C–H stretches of methyl hypofluorite with 2 quanta

In methyl hypofluorite (SMILES COF), take 3 C–H bonds that share their C atom, and no other motion. With Δrᵢ a bond's extension and Morse parameters a = (1.91, 1.95, 1.95) Å⁻¹, let xᵢ = aᵢΔrᵢ ∈ ℝ, pᵢ = −i∂/∂xᵢ and yᵢ = 1 − exp(−xᵢ). Masses, angles and B3LYP/def2-SVP force constants, rounded, give in cm⁻¹

H = 66.1p₁² + 68.9(p₂² + p₃²) − 3.5(p₁p₂ + p₁p₃) − 3.74p₂p₃ + 36700y₁² + 34500(y₂² + y₃²) + 230(y₁y₂ + y₁y₃) + 470y₂y₃.

With eigenvalues E₀ ≤ E₁ ≤ … counted by multiplicity, enclose the cluster E₄ to E₉, in which the bonds share 2 quanta. All claims are about this model, not about experiment.

Bounds, including derived ones and the highest Ritz value, are rounded outwards (lower ones down, upper ones up), and the fraction paid for each cross term is rounded up. Percentages come from the printed numbers.

Uncoupled, the Morse levels are 3115.041(v + ½) − 66.1(v + ½)² for bond 1 and 3083.537(v + ½) − 68.9(v + ½)² for bonds 2, 3. In products of those states the cluster's diagonal energies are 10424.9 for |200⟩; 10520.7 for |110⟩, |101⟩; 10345.6 for |020⟩, |002⟩; 10484.3 for |011⟩. Moving one quantum gives elements such as ⟨200|H|110⟩ = −44.9, ⟨110|H|101⟩ = −29.2, ⟨110|H|020⟩ = −44.8, ⟨110|H|011⟩ = −32.9 and ⟨020|H|011⟩ = −39.9; for harmonic bonds 1 and 2 with a single quantum it would be −1.75·22.96 + 115/22.96 = −35.2, where 22.96 is the geometric mean of √(36700/66.1) and √(34500/68.9). The eigenvalues of this block are the usual local-mode estimate, and are not bounds.

To count levels, pay for each cross term out of its two squares (2|ab| ≤ a² + b²). That leaves (0.948, 0.946, 0.946) of the pᵢ² terms and (0.992, 0.989, 0.989) of the yᵢ² terms, so H is at least a sum of Morse oscillators with levels 3020.812(v + ½) − 62.6628(v + ½)² for bond 1 and 2982.585(v + ½) − 65.1794(v + ½)² for bonds 2, 3. It gives E₄ ≥ 10018.8, which is 279 too low. But it has just 10 states with at most 2 quanta, and the lowest of the others, |003⟩, proves E₁₀ ≥ 12610.3.

That is 2051 above the highest Ritz value in those 10 products, 10559.38, so Temple's inequality, with that Ritz vector's variance, gives E₉ ≥ 10553.88. For the other levels it would divide by spacings inside the cluster. Lehmann's method needs only the outer gap: if (H − λ)(H − 12610.3) is negative on a j-dimensional space, then E_(10−j) > λ. The table gives the distance between Lehmann's and Ritz's bounds before rounding, for three levels and for the widest in the cluster, which is also given relative to the cluster's spread of 259.

quanta in the basis | functions | E₀ | E₄ | E₉ | widest | widest/spread | time
≤ 2 | 10 | 0.073 | 9.6 | 5.5 | 9.6 | 3.7% | 40 ms
≤ 4 | 35 | 0.00064 | 1.5 | 0.68 | 1.5 | 0.58% | 60 ms
≤ 6 | 84 | 1.2×10⁻⁵ | 0.018 | 0.012 | 0.018 | 0.0069% | 100 ms
≤ 8 | 165 | 6.1×10⁻⁷ | 0.00052 | 0.00032 | 0.00054 | 0.00021% | 400 ms

The best enclosures are 4589.44769 ≤ E₀ ≤ 4589.44770 and the following. The last column is the Ritz state's weight on products with all quanta in one bond, uncertified.

level | enclosure | block's eigenvalue | which is | weight
E₄ | [10298.2421, 10298.2427] | 10301.80 | too high | 0.75
E₅ | [10334.6557, 10334.6564] | 10337.43 | too high | 0.96
E₆ | [10393.4861, 10393.4866] | 10396.34 | too high | 0.84
E₇ | [10490.6573, 10490.6578] | 10492.81 | too high | 0.26
E₈ | [10552.1774, 10552.1778] | 10553.97 | too high | 0.15
E₉ | [10557.4338, 10557.4342] | 10559.37 | too high | 0.04

The same calculation encloses the lower clusters. The lowest 3 levels of a cluster span [115.29, 115.30] with 1 quantum and [95.243, 95.245] with 2. So for these C–H bonds the span provably shrinks from 1 to 2 quanta.

Gaps and ratios use the printed bounds unless stated. Intermediate decimals and uncertified values are each rounded from full precision.